Is there a gap in a qutrit chain with the moves 021 ↔ 022 and 112 ↔ 221?

Each site of an infinite chain has the states |0⟩, |1⟩, |2⟩, and H = Σhᵢ, where hᵢ acts on 3 consecutive sites as P₁ + P₂ + (1/2)P₃, with orthogonal projectors on
P₁: |021⟩ − 2|022⟩
P₂: 2|112⟩ − |221⟩
P₃: |110⟩
Bound Δ, the infimum of the positive spectrum over all finite defects and domain walls between zero-energy states.

All bounds are rounded outwards (lower ones down, upper ones up). The percentage width comes from the printed bounds, as does the percentage after “at least”, which is rounded down.

The moves conserve the count N(1) + N(2). Up to period 3, the repeating patterns on which no term acts are 0, 1, 2, 01, 02, 12, 001, 002 and 012.

Upper bounds. H maps a finite defect in such patterns only to other shapes and positions of it, and any positive level among these is at least Δ (z is the Bloch phase per step, tried at ±1). A search of hundreds of defects for low levels gave these examples:
- …000 222… and …000 21 222… form a closed class, which stays in place. On it 5H = [[4,−2], [−2,1]]. Here there is 1 zero mode, and the next level is 1.
- …111 000… cannot move. On it H = 1/2.
- …111 2 2121… only hops, in steps of 2. On it 5H = 5 − 2z − 2z⁻¹. At z = 1 this is 1/5.

On 4 sites, h₁+h₂ splits the strings on which it acts into connected classes:
0021 0022 (and 9 more with this spectrum): [[1,−2], [−2,4]]/5, eigenvalues 0, 1
0110 (and 5 more with this spectrum): 1/2
0112 0211 0221: [[4,0,−2], [0,1,−2], [−2,−2,5]]/5, eigenvalues 0, 3/5, 7/5

On 5 sites, h₁+h₂+h₃ has these classes:
00021 00022 (and 33 more with this spectrum): [[1,−2], [−2,4]]/5, eigenvalues 0, 1
00110 (and 22 more with this spectrum): 1/2
00112 00211 00221 (and 5 more with this spectrum): [[4,0,−2], [0,1,−2], [−2,−2,5]]/5, eigenvalues 0, 3/5, 7/5
01120 02110 02210: [[8,0,−4], [0,7,−4], [−4,−4,10]]/10, characteristic polynomial 50x³ − 125x² + 87x − 16, eigenvalues 0.292, 0.752, 1.46
01122 02112 02121 02212 02221: [[4,0,0,−2,0], [0,5,0,−2,−2], [0,0,1,0,−2], [−2,−2,0,5,0], [0,−2,−2,0,5]]/5, characteristic polynomial x(25x² − 40x + 11)(25x² − 60x + 31), eigenvalues 0, (4 − √5)/5, (6 − √5)/5, (4 + √5)/5, (6 + √5)/5
11021 11022: [[7,−4], [−4,13]]/10, eigenvalues 1/2, 3/2
11210 22110: [[8,−4], [−4,7]]/10, characteristic polynomial 10x² − 15x + 4, eigenvalues (15 − √65)/20, (15 + √65)/20

A short certificate, checked exactly, is M = {h₂,h₃} + {h₁,h₃} + ΣᵢΣ_P aᵢ(P) g(P) Pᵢ ≥ 0, where h = Σg(P) P:
projector | g | a₁, a₂, a₃ | g − Σa
P₁ | 1 | 0.57, 0.29, 0.01 | 0.13
P₂ | 1 | 0.29, 0.01, 0.57 | 0.13
P₃ | 1/2 | 0.01, 0.01, 0.35 | 0.13
The anticommutators have total weight 1 at each distance up to 2, as in H², and farther terms commute and have products ≥ 0. So the translates of M add up to at most H² − 0.13H, and Δ ≥ 0.13.

Lower bounds. Let εₘ be the least nonzero level of m consecutive terms with open ends. Terms more than 2 apart commute, so their products are ≥ 0, and ‖h‖ ≤ 1. Squaring the block and adding its translates, as Knabe did, then gives Δ ≥ (mεₘ − 2²)/(m − 2), which no length below makes positive. More flexibly, a semidefinite program makes Σᵢⱼhᵢhⱼ/(m − |i − j|) − γΣhᵢ/m + Y⊗1 − 1⊗Y ≥ 0 on the block, where Y acts on the excited states of m − 1 terms, within each class of strings that they connect. Over all translates Y cancels and only distant products are missing, so H² ≥ γH and Δ ≥ γ.
m | largest matrix | εₘ ≥ | in the class of | unknowns in Y | γ | seconds
3 | 5 | 0.2923 | 01120 | 19 | 0.176 | 0.2
4 | 6 | 0.2923 | 001120 | 97 | 0.176 | 0.8
5 | 8 | 0.2887 | 0111120 | 422 | 0.199999 | 3
6 | 11 | 0.2763 | 01111112 | – | not run | 0.7

What mattered at m = 5. Each version of that inequality is limited by a worst block state (uncertified), whose products at distance 0, 1, … add up to about the best γ, in units of its energy. With Y = 0 it has 37, 4, 46, ≈0, 13% of its energy on successive terms, whereas Y forces equal shares.
version | % of its energy in the leading parts of h | products by distance | γ
Y = 0 | P₂: 63, P₁: 37 | 1.000, −0.091, −1.049, 0.001, 0.013 | none
no products beyond distance 2 | P₂: 78, P₁: 22 | 1.000, −0.095, −0.723 | 0.182
full | P₂: 100 | 1.000, ≈0, −0.800, ≈0, ≈0 | 0.199999

So 0.199999 ≤ Δ ≤ 1/5, a width of under 0.001% of the upper bound. The level ε₆ exceeds Δ by at least 38%.